Completing the square for H₈⁷⁺ as a piece of the diamond lattice

Nuclei 1–8, each of charge 1, are fixed at (0,0,2), (0,2,0), (1,1,1), (1,3,3), (2,0,0), (2,2,2), (3,1,3) and (3,3,1), in units of 1.2/√3. An electron in ℝ³, at distances r₁, …, r₈ from them, has H = −½Δ − 1/r₁ − … − 1/r₈ in atomic units. We bound its ground energy E from below by an inequality that holds point by point.

Bounds are rounded outwards (lower ones down, upper ones up). Gaps, and the percentages of them closed, come from the printed numbers.

For any real vector field F, ‖∇ψ + Fψ‖² ≥ 0 shows that E is at least the infimum of W = V + ½div F − ½|F|², V being H's potential. With unit vectors uᵢ pointing away from the nuclei, div uᵢ = 2/rᵢ. So F = u₁ + u₂ + u₃ + u₄ + u₅ + u₆ + u₇ + u₈ cancels V exactly, but reaches |F| = 8 far away and proves only E ≥ −32.

The point group D₃d makes the sites within {1,2,4,5,7,8} and {3,6} equivalent. The distances are
site | to 1 | to 2 | to 3 | to 4 | to 5 | to 6 | to 7 | to 8
1 | 0 | 1.96 | 1.2 | 2.30 | 1.96 | 1.96 | 2.30 | 3.02
3 | 1.2 | 1.2 | 0 | 1.96 | 1.2 | 1.2 | 1.96 | 1.96

Keep those cusps but let F = Σ fᵢuᵢ weaken with tᵢ = rᵢ/(rᵢ + 1.5). Then V + ½div F = Σ [(fᵢ − Zᵢ)/rᵢ + ½uᵢ·∇fᵢ], Zᵢ being the charges. Tuning the coefficients, and then searching among round ones nearby, gives
f₁ = 1 − 1.9t₁ − 1.7t₁² + 0.5t₁(t₂+t₅) − 0.4t₁t₃ + 0.2t₁(t₄+t₇) + 0.1t₁t₆ + 1.4t₁t₈,
f₃ = 1 − 1.4t₃ − 0.2t₃² + 0.5t₃(t₁+t₂+t₅) − 0.1t₃(t₄+t₇+t₈) + 1.1t₃t₆,
and the others by symmetry. Far away every t is 1, so Σ fᵢ = 6×(−0.1) + 2×1.7 = 2.8 and W = −3.92. At some nearer points, in floating point, with W from the two rounded columns before it:
point | all tᵢ | all fᵢ | V + ½div F | ½F² | W
centroid | 0.50 0.50 0.29 0.50 0.50 0.29 0.50 0.50 | 0.28 0.28 0.85 0.28 0.28 0.85 0.28 0.28 | −5.258 | 0.000 | −5.258
midway 1–3 | 0.29 0.50 0.29 0.58 0.50 0.50 0.58 0.62 | 0.76 0.31 0.87 0.08 0.31 0.79 0.08 −0.22 | −4.424 | 0.484 | −4.908
midway 1–2 | 0.40 0.40 0.32 0.58 0.53 0.53 0.62 0.62 | 0.58 0.58 0.87 0.10 0.25 0.80 −0.13 −0.13 | −4.064 | 1.259 | −5.323
midway 1–6 | 0.40 0.53 0.32 0.51 0.53 0.40 0.51 0.58 | 0.56 0.21 0.85 0.28 0.21 0.81 0.28 −0.01 | −4.763 | 0.614 | −5.377
midway 1–4 | 0.43 0.55 0.43 0.43 0.60 0.43 0.55 0.60 | 0.50 0.20 0.84 0.50 −0.04 0.84 0.20 −0.04 | −4.146 | 1.238 | −5.384
At a nucleus W stays finite, but can depend on the direction of approach: −4.65 ± 0.65 at 1 and −5.45 ± 0.02 at 3. The lowest value that a search finds is −5.493, at the distances 1.9, 1.2, 0.69, 2.1, 1.2, 1.2, 2.1, 1.4 from the nuclei. Points prove nothing between them, so interval arithmetic covers space, up to symmetry, with about 20000 boxes, and proves W ≥ −5.5 in all of them and beyond. Hence E ≥ −5.5.

W is concave in the coefficients, so tuning them is a convex problem. The proved floors below come from unrounded coefficients, tuned with a penalty on their size and a margin far away to spare boxes; the last column is the optimum without those, on sample points and uncertified. If ten million boxes give no proof, the penalty is raised, and the table counts only the last try. Gaps are measured from the top of −5.2891 ≤ E ≤ −5.2872, which 17 Sturmian shells give in 2.1 s.
terms in fᵢ | coefficients | E ≥ | gap/(−E) | boxes | time | optimum
tᵢ | 2 | −6.87 | 30% | 2000 | 0.4 s | −6.82
up to tᵢ² | 4 | −5.94 | 12% | 200000 | 0.7 s | −5.91
up to tᵢ⁴ | 8 | −5.67 | 7.2% | 1000000 | 2.0 s | −5.65
up to tᵢ², tᵢtⱼ | 12 | −5.357 | 1.3% | 9000000 | 66 s | −5.347
up to tᵢ³, tᵢtⱼ | 14 | −5.349 | 1.2% | 8000000 | 56 s | −5.326
up to tᵢ⁴, tᵢtⱼ, tᵢ²tⱼ, tᵢtⱼ² | 32 | −5.312 | 0.47% | 7000000 | 53 s | −5.296

From the optimum −5.91, two more powers of tᵢ close 42% of the gap, and the products tᵢtⱼ instead close 90%. In the second row, 53% of the optimum's Lagrange multipliers sit within 0.075 of {1,2,4,5,7,8}, where W swings over −4.32 ± 1.58 with the direction. With the products that swing is ± 0.35. Leaving out one product and its symmetric partners lowers the optimum −5.347 to −5.437 for t₁t₃ (1.2 apart) and −5.386 for t₁t₆ (1.96 apart), but widens the fourth row's optimal gap by under a fifth for t₁t₂ (1.96 apart), t₁t₄ (2.30 apart), t₁t₈ (3.02 apart) or t₃t₆ (1.2 apart).